Ising model on the rectangular lattice, with J₁, J₂, J₅, W₁, W₂ and h

The infinite rectangular lattice consists of the integer points (x, y), with metric R² = x² + 2y². Each site has a spin σ = ±1, and H = Σ J σᵢσⱼ + Σ W σᵢσⱼσₖ − Σ h σᵢ, counting each pair once, with couplings labelled by symmetry class. W₁ acts on every image of the right triangle (0,0), (1,0), (0,1) (4 per site). W₂ acts on every image of the straight row (0,0), (1,0), (2,0) (1 per site).

class | R² | example | pairs per site
1 | 1 | (0,0) to (1,0) | 1
2 | 2 | (0,0) to (0,1) | 1
5 | 6 | (0,0) to (2,1) | 2

Bound the ground-state energy per site, E₀, for (J₁, J₂, J₅, W₁, W₂, h) = (−5, 1, 1, 1, −1, 1), (5, −5, 5, 1, 2, 2), (5, −2, 1, 2, −2, 2), (5, 1, −1, 1, 1, 12) and (6, −1, 1, 1, 1, 28).

With spatial averages M = ⟨σ⟩, C = ⟨σᵢσⱼ⟩ and T = ⟨σᵢσⱼσₖ⟩, the energy per site is E = J₁C₁ + J₂C₂ + 2J₅C₅ + 4W₁T₁ + W₂T₂ − hM. An inequality that holds in every state of a small cluster can be averaged over all the cluster's symmetry images. That makes it a linear constraint on these moments in any configuration, periodic or not. Below, a, b, c, … are the values on a cluster's sites, in order, and brackets give the classes of their pairs. Each step adds a constraint that the last optimum violates, and minimizes E again. The steps were picked from a wider search, with the final certificate known.

For (−5, 1, 1, 1, −1, 1), E = −M − 5C₁ + C₂ + 2C₅ + 4T₁ − T₂. Term by term, E ≥ −14 at the moments (M, C₁, C₂, C₅, T₁, T₂) = (1, 1, −1, −1, −1, 1).
On the pair a (0,0), b (2,1) [in class 5], L₁ = ⟨(1−a)(1−b)⟩ = 1 − 2M + C₅ ≥ 0. It was −2 at the last optimum; now linear programming gives E ≥ −13 at (0, 1, −1, −1, −1, 1).
On the right triangle a (0,0), b (1,0), c (0,1) [ab in class 1; abc in T₁], ⟨(1−a)(1+b)(1−c) + (1+a)(1−b)(1−c)⟩ = 2 − 2M − 2C₁ + 2T₁, so L₂ = 1 − M − C₁ + T₁ ≥ 0. It was −1; now E ≥ −12 at (−1, 1, −1, −1, −1, 1).
On the sites of L₁, L₃ = ⟨(1+a)(1+b)⟩ = 1 + 2M + C₅ ≥ 0. It was −2; now E ≥ −9 at (0, 1, −1, −1, 0, 1).
On (0,0), (1,0), (2,0), add these lines, whose means follow the arrows:
  a + c → 2M
  −(ab + bc) → −2C₁
  −2abc → −2T₂
Over 2³ states the least sum is −2, so L₄ = 1 + M − C₁ − T₂ ≥ 0. It was −1; now E ≥ −8 at (0, 1, −1, −1, 0, 0).
The certificate is E + 8 = 4L₂ + L₃ + L₄ + (1 + C₂) + (1 + C₅), in which no term is negative. From above, a search of periodic cells suggests σ = −1 only where y ≡ 0 mod 2 (2-site cell). Per cell 0 of 2, 2 of 2 and 4 of 4 pairs are antiparallel, which matches the optimum, so E₀ = −8.
Relative to the ordering energy (a uniformly random configuration’s energy minus this one’s), 8, the gap went 75%, 63%, 50%, 13%, 0, and dropping one constraint reopens it to 50% (L₂), 25% (L₃) or 13% (L₄). For general couplings the multipliers are 4W₁ on L₂, (4W₁ + W₂ − h)/2 on L₃, −W₂ on L₄, W₂ − J₁ − 4W₁ on (1 − C₁), J₂ on (1 + C₂) and (4J₅ − 4W₁ − W₂ + h)/2 on (1 + C₅). Varying h alone, the proof holds for −1 ≤ h ≤ 3.

For (5, −5, 5, 1, 2, 2), E = −2M + 5C₁ − 5C₂ + 10C₅ + 4T₁ + 2T₂. With L₁ to L₄, E ≥ −26 at (0, −1, 1, −1, −1, −1).
On the sites of L₂, ⟨(1−a)(1−b)(1+c) + (1+a)(1+b)(1+c)⟩ = 2 + 2M + 2C₁ + 2T₁, so L₅ = 1 + M + C₁ + T₁ ≥ 0. It was −1; now E ≥ −22 at (0, −1, 1, −1, 0, −1).
On the sites of L₄, add:
  a + c → 2M
  ab + bc → 2C₁
  2abc → 2T₂
Over 2³ states the least sum is −2, so L₆ = 1 + M + C₁ + T₂ ≥ 0. It was −1; now E ≥ −21 at (0, 0, 1, −1, −1, −1).
On (0,0), (1,0), (0,1) [ac in class 2; abc in T₁], ⟨(1−a)(1−b)(1+c) + (1+a)(1−b)(1−c)⟩ = 2 − 2M − 2C₂ + 2T₁, so L₇ = 1 − M − C₂ + T₁ ≥ 0. It was −1; now E ≥ −20 at (0, −1, 1, −1, 0, 0).
On the parallelogram a (0,1), b (0,0), c (−1,0), d (1,1) [bc, da in class 1; ab in 2; cd in 5], one of a = b, b ≠ c, c ≠ d, d ≠ a must fail. Their failure rates obey (1 − C₂)/2 + 2(1 + C₁)/2 + (1 + C₅)/2 ≥ 1, or L₈ = 2 + 2C₁ − C₂ + C₅ ≥ 0. It was −2; now E ≥ −52/3 at (0, −1/3, 1/3, −1, −2/3, −2/3).
On a (0,0), b (1,0), c (2,0), d (0,1), add:
  cd → C₅
  abd → T₁
  abc → T₂
Over 2⁴ states the least sum is −1, so L₉ = 1 + C₅ + T₁ + T₂ ≥ 0. It was −4/3; now E ≥ −15 at (0, 0, 1, −1, 0, 0).
The certificate is E + 15 = 2L₇ + (5/2)L₈ + 2L₉ + (1/2)(1 − C₂) + (11/2)(1 + C₅). Take σ = −1 only where x ≡ 0, 1 mod 4 (4-site cell). Per cell 2 of 4, 0 of 4 and 8 of 8 pairs are antiparallel, which matches the optimum, so E₀ = −15.
Relative to the ordering energy, 15, the gap went 73%, 47%, 40%, 33%, 16%, 0, and dropping one constraint reopens it to 13% (L₇), 33% (L₈) or 16% (L₉). The simpler choice of σ = −1 only where x ≡ 0 mod 3 (3-site cell) has moments (1/3, −1/3, 1, −1/3, 1/3, −1), so the certificate's nonzero term is 1 + C₅ = 2/3, and it lies (11/2)·(2/3) = 11/3 above the lower bound.

For (5, −2, 1, 2, −2, 2), E = −2M + 5C₁ − 2C₂ + 2C₅ + 8T₁ − 2T₂. With L₁ to L₉, E ≥ −13 at (1, −1, −1, 1, −1, 1).
On the sites of L₄, add:
  −(a + c) → −2M
  ab + bc → 2C₁
  −2abc → −2T₂
Over 2³ states the least sum is −2, so L₁₀ = 1 − M + C₁ − T₂ ≥ 0. It was −2; now E ≥ −12 at (0, 0, 0, −1, −1, 1).
On the parallelogram a (−1,0), b (0,0), c (0,1), d (1,1), add:
  ad → C₅
  abc + bcd → 2T₁
Over 2⁴ states the least sum is −1, so L₁₁ = 1 + C₅ + 2T₁ ≥ 0. It was −2; now E ≥ −9 at (1, −1, −1, 1, −1, −1).
On the rectangle a (0,0), b (1,0), c (0,1), d (1,1), add:
  ab + cd → 2C₁
  abc + abd + acd + bcd → 4T₁
Over 2⁴ states the least sum is −2, so L₁₂ = 1 + C₁ + 2T₁ ≥ 0. It was −2; now E ≥ −25/3 at (−1/3, −1/3, 1, −1/3, −1/3, 1).
The certificate is E + 25/3 = (5/3)L₅ + (5/3)L₇ + (1/3)L₈ + 2L₁₀ + (5/3)L₁₁ + (2/3)L₁₂. Take σ = +1 only where x ≡ 0 mod 3 (3-site cell). Per cell 2 of 3, 0 of 3 and 4 of 6 pairs are antiparallel, which matches the optimum, so E₀ = −25/3.
Relative to the ordering energy, 25/3, the gap went 56%, 44%, 8.0%, 0, and dropping one constraint reopens it to 8.0% (L₈), 8.0% (L₁₀), 8.0% (L₁₁) or 8.0% (L₁₂). Dropping just L₅ or L₇ costs nothing. As C₂ = 1 − L₅ − L₇ + L₁₂, and C₂ ≤ 1 always, any configuration within ε of E₀ has 1 − (3/5)ε ≤ C₂ ≤ 1.

For (5, 1, −1, 1, 1, 12), E = −12M + 5C₁ + C₂ − 2C₅ + 4T₁ + T₂. With L₁ to L₁₂, E ≥ −21 at (1, −1, −1, 1, 0, −1).
On (0,0), (1,0) [in class 1], L₁₃ = ⟨(1−a)(1−b)⟩ = 1 − 2M + C₁ ≥ 0. It was −2; now E ≥ −12 at (1/2, 0, −1, 1, −1/2, −1).
On (0,0), (0,1) [in class 2], L₁₄ = ⟨(1−a)(1−b)⟩ = 1 − 2M + C₂ ≥ 0. It was −1; now E ≥ −11 at (1/2, 0, 0, 1, −1/2, −1).
On the sites of L₄, add:
  −(a + c) → −2M
  −(ab + bc) → −2C₁
  2abc → 2T₂
Over 2³ states the least sum is −2, so L₁₅ = 1 − M − C₁ + T₂ ≥ 0. It was −1/2; now E ≥ −21/2 at (1/2, 0, 0, 1, −1/2, −1/2).
The certificate is E + 21/2 = (1/4)L₂ + (15/8)L₁₂ + (35/8)L₁₃ + L₁₄ + L₁₅ + 2(1 − C₅). Take σ = −1 only where x + 2y ≡ 0 mod 4 (4-site cell). Per cell 2 of 4, 2 of 4 and 0 of 8 pairs are antiparallel, which matches the optimum, so E₀ = −21/2.
Relative to the ordering energy, 21/2, the gap went 100%, 14%, 4.8%, 0, and dropping one constraint reopens it to 24% (L₁₂), 46% (L₁₃), 9.5% (L₁₄) or 4.8% (L₁₅). Dropping just L₂ costs nothing. For general couplings the multipliers are (4W₁ + h − 2J₁ − 2J₂ − 3W₂)/4 on L₂, (2J₁ + 2J₂ + 12W₁ + 3W₂ − h)/8 on L₁₂, (2J₁ − 6J₂ − 4W₁ − W₂ + 3h)/8 on L₁₃, J₂ on L₁₄, W₂ on L₁₅ and −2J₅ on (1 − C₅). Varying J₂ alone, the proof holds for 0 ≤ J₂ ≤ 3/2.

For (6, −1, 1, 1, 1, 28), E = −28M + 6C₁ − C₂ + 2C₅ + 4T₁ + T₂. With L₁ to L₁₅, E ≥ −33/2 at (1/2, 0, 0, 0, −1/2, −1/2).
On a (0,0), b (1,0), c (2,0), d (0,1), e (1,1), add:
  −(a + b + d + e) → −4M
  −2bc → −2C₁
  2cd → 2C₅
  2bce + abd + abe + ade + bde → 6T₁
  2abc → 2T₂
Over 2⁵ states the least sum is −4, so L₁₆ = 2 − 2M − C₁ + C₅ + 3T₁ + T₂ ≥ 0. It was −1; now E ≥ −82/5 at (3/5, 1/5, 1/5, 1/5, −1/5, −1/5).
On a (0,0), b (1,0), c (2,0), d (0,1), e (1,1), f (2,1), add:
  −2(a + c + d + f) → −8M
  −(ab + bc + de + ef) → −4C₁
  −2be → −2C₂
  2(af + cd) → 4C₅
  abd + abe + ade + bce + bcf + bde + bef + cef → 8T₁
  2(abc + def) → 4T₂
Over 2⁶ states the least sum is −6, so L₁₇ = 3 − 4M − 2C₁ − C₂ + 2C₅ + 4T₁ + 2T₂ ≥ 0. It was −4/5; now E ≥ −49/3 at (2/3, 1/3, 1/3, 1/3, 0, 0).
The certificate is E + 49/3 = (11/6)L₁ + (11/4)L₂ + (11/12)L₇ + (39/4)L₁₃ + (5/6)L₁₅ + (1/12)L₁₇. Take σ = −1 only where 2x + 3y ≡ 0 mod 6 (6-site cell). Per cell 2 of 6, 2 of 6 and 4 of 12 pairs are antiparallel, which matches the optimum, so E₀ = −49/3.
Relative to the ordering energy, 49/3, the gap went 1.0%, 0.41%, 0, and dropping one constraint reopens it to 22% (L₁), 3.2% (L₇), 84% (L₁₃), 10% (L₁₅) or 0.41% (L₁₇). Dropping just L₂ costs nothing. The simpler choice of σ = +1 everywhere has moments (1, 1, 1, 1, 1, 1), so the certificate's nonzero term is L₁₇ = 4, and it lies (1/12)·4 = 1/3 above the lower bound.

The searches whose results were kept took 1 s.